Second-order bounds on the electron repulsion of 2-pyrone

2-Pyrone, C₅H₄O₂, is the planar ring O–C(O)–CH–CH–CH–CH, numbered 1 to 6 in that order, with O7 on C2. The ring atoms lie on a circle in the yz plane, with z pointing from its centre to O1 and numbers increasing from +z towards +y, and outside bonds are radial. It has O1–C2 = 1.39, C2–C3 = 1.47, C3–C4 = 1.36, C4–C5 = 1.44, C5–C6 = 1.36, C6–O1 = 1.33, C2–O7 = 1.20 and C–H = 1.09 Å. Ĥ is the Coulomb Hamiltonian of 8 π electrons (42 more are frozen) in 7 orbitals: π₁² π₂² π₃² π₄² of Hartree–Fock (RHF) in cc-pVDZ, and the 3 virtual π combinations closest to the STO-3G space. Its rounded integrals define a finite-basis problem, not the continuum one. Energies are in Eh, with totals counted from E(RHF) = −341.398 Eh. The Fock levels are π₁ −0.665 (57% on O1), π₂ −0.517 (50% on O7), π₃ −0.456 (35% on C4), π₄ −0.330 (28% on C3), π₅ 0.162 (30% on C4), π₆ 0.251 (32% on C2) and π₇ 0.402. Percentages are uncertified weights of orbitals on atoms and, below, of vectors in excitations i → a of the RHF determinant (only the largest are listed).

ψ is the lowest of 490 ¹A′ states (in Cs), and A is the electron repulsion, Σ1/r_ij over pairs of the 8 active electrons (in Eh). Operators are projected on these states. Enclose ⟨A⟩ in ψ with a width quadratic in the error of the trial states φ: the normalized Møller–Plesset wavefunctions through a given order. A sharp floor under the second level may be used. Bounds are rounded outwards. Widths are taken from the printed bounds; other table entries, intermediate steps and diagnostics use unrounded values.

As exceptions, shares of the width and ratios quoted in the text come from the printed numbers. The bound s on the sine of φ's angle to ψ is rounded up.

On the ¹A′ states, verified factorizations give A₋ = 6.96 ≤ A ≤ A₊ = 9.69. The second ¹A′ level (75% π₄ → π₅), rounded down, is β = 0.216. A verified Cholesky factorization of Ĥ − β plus a rank-one term proves that only ψ lies below it (this step needs the whole matrix, and is not timed below). Let E and a be the means in φ, r = (Ĥ − E)φ, σ = ‖r‖ and f = (A − a)φ. By Temple and Eckart, the sine of φ's angle to ψ is at most s = σ/√(σ² + (β − E)²).

For x ⊥ φ, subtracting [Ĥ, |x⟩⟨φ| − |φ⟩⟨x|] from A leaves ⟨A⟩ unchanged since ψ is an eigenstate (the hypervirial theorem). In φ, the mean becomes a′ = a − 2⟨r, x⟩ and the spread ρ = ‖f − Kx‖, where K is Ĥ − E projected off φ. Splitting ψ along and across φ then puts ⟨A⟩ between a′ ∓ 2sρ + s²(A∓ − a′ ∓ 2σ‖x‖), and solving Kx ≈ f removes the term linear in s.

Order 4 has E = −0.0711 and σ = 0.01671, so s = 0.01671/√(0.01671² + 0.2871²) ≈ 0.059. It has a = 7.35103, ‖f‖ = 0.2808 and ⟨r, f⟩ = 0.00144. On f, K has mean 0.69051 and root mean square 0.74272, so the best multiple is x = (0.69051/0.74272²) f = 1.25 f, with ρ = 0.2808×√(1 − (0.69051/0.74272)²) ≈ 0.103. With x minimizing ρ among m vectors f, Kf, …:
m | ms | ρ | ‖x‖ | a′ | 2sρ | lower | upper
0 | – | 0.281 | 0 | 7.35103 | 0.0326 | 7.317 | 7.392
1 | 1 | 0.103 | 0.351 | 7.34743 | 0.0120 | 7.334 | 7.368
2 | 8 | 0.0409 | 0.452 | 7.34729 | 0.00475 | 7.341 | 7.360
4 | 14 | 0.00971 | 0.484 | 7.34753 | 0.00113 | 7.345 | 7.357
8 | 24 | 0.00103 | 0.488 | 7.34752 | 0.000120 | 7.3460 | 7.3557
16 | 33 | 1.29×10⁻⁵ | 0.488 | 7.34752 | 1.50×10⁻⁶ | 7.3461 | 7.3555

At m = 8 the bounds are 7.34752 − 0.000120 − 0.00338×(0.388 + 0.016) and 7.34752 + 0.000120 + 0.00338×(2.342 + 0.016). The two terms in ρ are then 2.5% of the width, against 87% at m = 0. The last x is 20% π₄ → π₆, 18% π₃ → π₅ and 13% π₂ → π₅, and its largest contributions to a′ − a are −0.00051 (π₃ π₄ → π₅ π₇), −0.00023 (RHF) and −0.00020 (π₃ π₄ → π₅²).

Diagonalization gives 7.347571, from which these errors are counted. Each row uses the first m within 15% of its best width (before clipping to A's range), and the last column divides its width by 0.114, the distance from RHF's 7.462 to the uncertified true 7.348 (A₋ or A₊ marks a bound no better than that):
φ | dimension | σ | s | error of a | of the last a′ | width at m = 0 | m used | lower | upper | relative width
RHF | 1 | 0.245 | 0.751 | 0.11 | −0.036 | 2.3 | 2 | A₋ | 9.0 | 18
order 1 | 91 | 0.102 | 0.352 | 0.040 | −0.0039 | 0.77 | 4 | 7.27 | 7.66 | 3.4
order 2 | 420 | 0.0533 | 0.185 | 0.017 | −0.00082 | 0.32 | 4 | 7.32 | 7.44 | 1.1
order 3 | 490 | 0.0297 | 0.104 | 0.0078 | −0.00021 | 0.15 | 8 | 7.342 | 7.373 | 0.27
order 4 | 490 | 0.0167 | 0.0581 | 0.0035 | −4.9×10⁻⁵ | 0.075 | 8 | 7.3460 | 7.3557 | 0.085
order 6 | 490 | 0.00508 | 0.0177 | 0.00051 | −2.2×10⁻⁶ | 0.021 | 8 | 7.34741 | 7.34834 | 0.0082
order 8 | 490 | 0.00143 | 0.00496 | −1.4×10⁻⁵ | −1.3×10⁻⁷ | 0.0057 | 16 | 7.347560 | 7.347629 | 0.00061

From order 1 to order 8, s falls 71-fold, the plain width 140-fold and the corrected one 5700-fold. The RHF value, 7.4616195, is first excluded by order 2, and order 8 proves that correlation in this space lowers ⟨A⟩ by 0.113990 to 0.114060 Eh.